Stability against breakup of α α K⁻ π⁻ μ⁻

Five point charges move in continuous three-dimensional space, with H = Σ pᵢ²/2mᵢ + Σᵢ<ⱼ qᵢqⱼ/rᵢⱼ and ħ = 1. Particles 1 to 5 are α, α, K⁻, π⁻, μ⁻, with charges +2, +2, −1, −1, −1 and masses 35.28, 35.28, 4.672, 1.321, 1 in muon masses, so that energies are in muonic hartree. Only Coulomb forces act, and nothing decays. E is the bottom of the spectrum, at zero total momentum, with identical particles symmetric in space. Labels such as 13 name groups of particles. Is there a bound state, and by how much?

All bounds are rounded outwards (lower ones down, upper ones up), with T and the required −V rounded up. Percentages come from the printed numbers and, except the first trial function's, are rounded down.

By the HVZ theorem the continuum starts at the lowest breakup into two fragments. A trial energy proves binding only against lower bounds on those. A fragment with no attraction counts as 0, and a pair with attraction −g/r and ν = 1/mᵢ + 1/mⱼ has −g²/(2ν). Triples are bounded below by a verified local energy (Barta) or by their pairs, and quadruples by a splitting into triples. Upper bounds come from Gaussians or from their own breakups. Rounded outwards:
13 (α K⁻), 23: g = 2, ν = 1/35.28 + 1/4.672, energy [−8.2514, −8.2513]
14 (α π⁻), 24: g = 2, ν = 1/35.28 + 1/1.321, energy [−2.5467, −2.5466]
15 (α μ⁻), 25: g = 2, ν = 1/35.28 + 1, energy [−1.9449, −1.9448]
123 (α α K⁻): [−8.2644, −8.2513], not shown to be below its pair 13
124 (α α π⁻): [−2.5508, −2.5466], not shown to be below its pair 14
125 (α α μ⁻): [−1.9476, −1.9448], not shown to be below its pair 15
134 (α K⁻ π⁻), 234: [−8.9704, −8.9515], at least 8.4% below its pair 13
135 (α K⁻ μ⁻), 235: [−8.7852, −8.7665], at least 6.2% below its pair 13
145 (α π⁻ μ⁻), 245: [−3.2975, −3.2916], at least 29% below its pair 14
1234 (α α K⁻ π⁻): [−11.1128, −10.7979]
1235 (α α K⁻ μ⁻): [−10.5046, −10.1961]
1245 (α α π⁻ μ⁻): [−4.7951, −4.4915]
1345 (α K⁻ π⁻ μ⁻), 2345: [−9.0097, −8.9515]

The breakups, up to symmetry, are:
fragments | their charges | energy
145 + 23 | 0, +1 | [−11.5489, −11.5429]
135 + 24 | 0, +1 | [−11.3319, −11.3131]
134 + 25 | 0, +1 | [−10.9153, −10.8963]
1234 + 5 | +2, −1 | [−11.1128, −10.7979]
1235 + 4 | +2, −1 | [−10.5046, −10.1961]
1345 + 2 | −1, +2 | [−9.0097, −8.9515]
123 + 45 | +3, −2 | [−8.2644, −8.2513]
1245 + 3 | +2, −1 | [−4.7951, −4.4915]
124 + 35 | +3, −2 | [−2.5508, −2.5466]
125 + 34 | +3, −2 | [−1.9476, −1.9448]
345 + 12 | −3, +4 | 0
The lowest is 145 + 23.

A first trial function is exp(−Σ aᵢⱼrᵢⱼ²), with a₁₃ = a₂₃ = 3.3, a₁₄ = a₂₄ = 0.86, a₁₅ = a₂₅ = 0.50 and the rest zero. Its kinetic energy is (3/2)Σaν ≈ (3/2)(2 × 3.3 × 0.2424 + 2 × 0.86 × 0.7853 + 2 × 0.50 × 1.028) ≈ 5.97. Each ⟨1/r⟩ is √(8/(πΩ)), where Ω is the pair's resistance in a network of conductances aᵢⱼ: Ω₁₂ = 0.4292, Ω₁₃ = Ω₂₃ = 0.2588, Ω₁₄ = Ω₂₄ = 0.6887, Ω₁₅ = Ω₂₅ = 1.107, Ω₃₄ = 0.7329, Ω₃₅ = 1.152, Ω₄₅ = 1.581. The potential energy is 4 × 2.436 − 4 × 3.137 − 4 × 1.923 − 4 × 1.517 + 1.864 + 1.487 + 1.269 ≈ −11.94. The total, about −5.97, is 48% short of −11.5489.

Sums of such Gaussians, symmetrized and with every aᵢⱼ locally optimized as a random search adds terms, under a growing cap on their widths, give in ball arithmetic the upper bounds U. Margins are relative, and rounded down.
Gaussians | U | margin below −11.5489 | below −11.5429 (no proof) | seconds
1 | −9.66 | −16.4% | −16.4% | 0.2
4 | −11.13 | −3.63% | −3.58% | 0.8
12 | −11.47 | −0.684% | −0.632% | 2.6
35 | −11.5357 | −0.115% | −0.0624% | 5.7
100 | −11.5829 | 0.294% | 0.346% | 13
300 | −11.5948 | 0.397% | 0.449% | 54

U first passes −11.5489 with 100 Gaussians. The system is bound, by at least 0.0459. A separate splitting of H into triples gives E ≥ −14.938, so the binding energy is at most 3.40.

In the last trial state (⟨1/r⟩ is rounded so as to raise the energy, and ⟨r⟩ is uncertified):
pairs | qᵢqⱼ | ⟨1/r⟩ | ⟨r⟩ | ⟨r⟩ of the pair alone
12 | +4 | 0.71425 | 1.61 | –
13, 23 | −2 | 4.4596 | 0.902 | 0.182
14, 24 | −2 | 1.5458 | 1.16 | 0.589
15, 25 | −2 | 1.1732 | 1.34 | 0.771
34 | +1 | 0.79644 | 1.65 | –
35 | +1 | 0.85794 | 1.62 | –
45 | +1 | 1.0143 | 1.33 | –
Its potential energy is thus V ≤ −23.188, and its kinetic energy is found to be T ≤ 19.207/m₁ + 19.207/m₂ + 33.575/m₃ + 2.7312/m₄ + 1.2523/m₅. For other masses the same state, best dilated, gives E ≤ −V²/(4T). That proves binding if it's below each breakup whose fragments don't have opposite charges, since a 1/r tail binds any that do. For a fragment of three or more, lighter particles keep the lower bound, and ones f times as heavy at worst multiply it by f. For example:
change | T | E ≤ | those breakups ≥ | verdict
m₁ × 0.8 | 11.732 | −11.457 | −11.549 (145 + 23) | undecided
m₁ × 1.25 | 11.487 | −11.701 | −13.529 (135 + 24) | undecided
m₃ × 0.8 | 13.392 | −10.037 | −11.332 (135 + 24) | undecided
m₃ × 1.25 | 10.158 | −13.233 | −13.529 (135 + 24) | undecided
m₄ × 0.8 | 12.112 | −11.098 | −11.549 (13 + 245) | undecided
m₄ × 1.25 | 11.182 | −12.021 | −13.158 (134 + 25) | undecided
m₅ × 0.8 | 11.909 | −11.287 | −11.549 (13 + 245) | undecided
m₅ × 1.25 | 11.345 | −11.848 | −13.529 (135 + 24) | undecided
m₁ and m₂ × 0.8 | 11.868 | −11.326 | −11.315 (13 + 245) | bound
m₁ and m₂ × 1.25 | 11.378 | −11.814 | −13.547 (135 + 24) | undecided
At the original masses it's enough that −V ≥ 23.145 > √(4 × 11.596 × 11.5489). The repulsions add up to at most 5.526 and can only raise thresholds, so they could all be 0.77% stronger.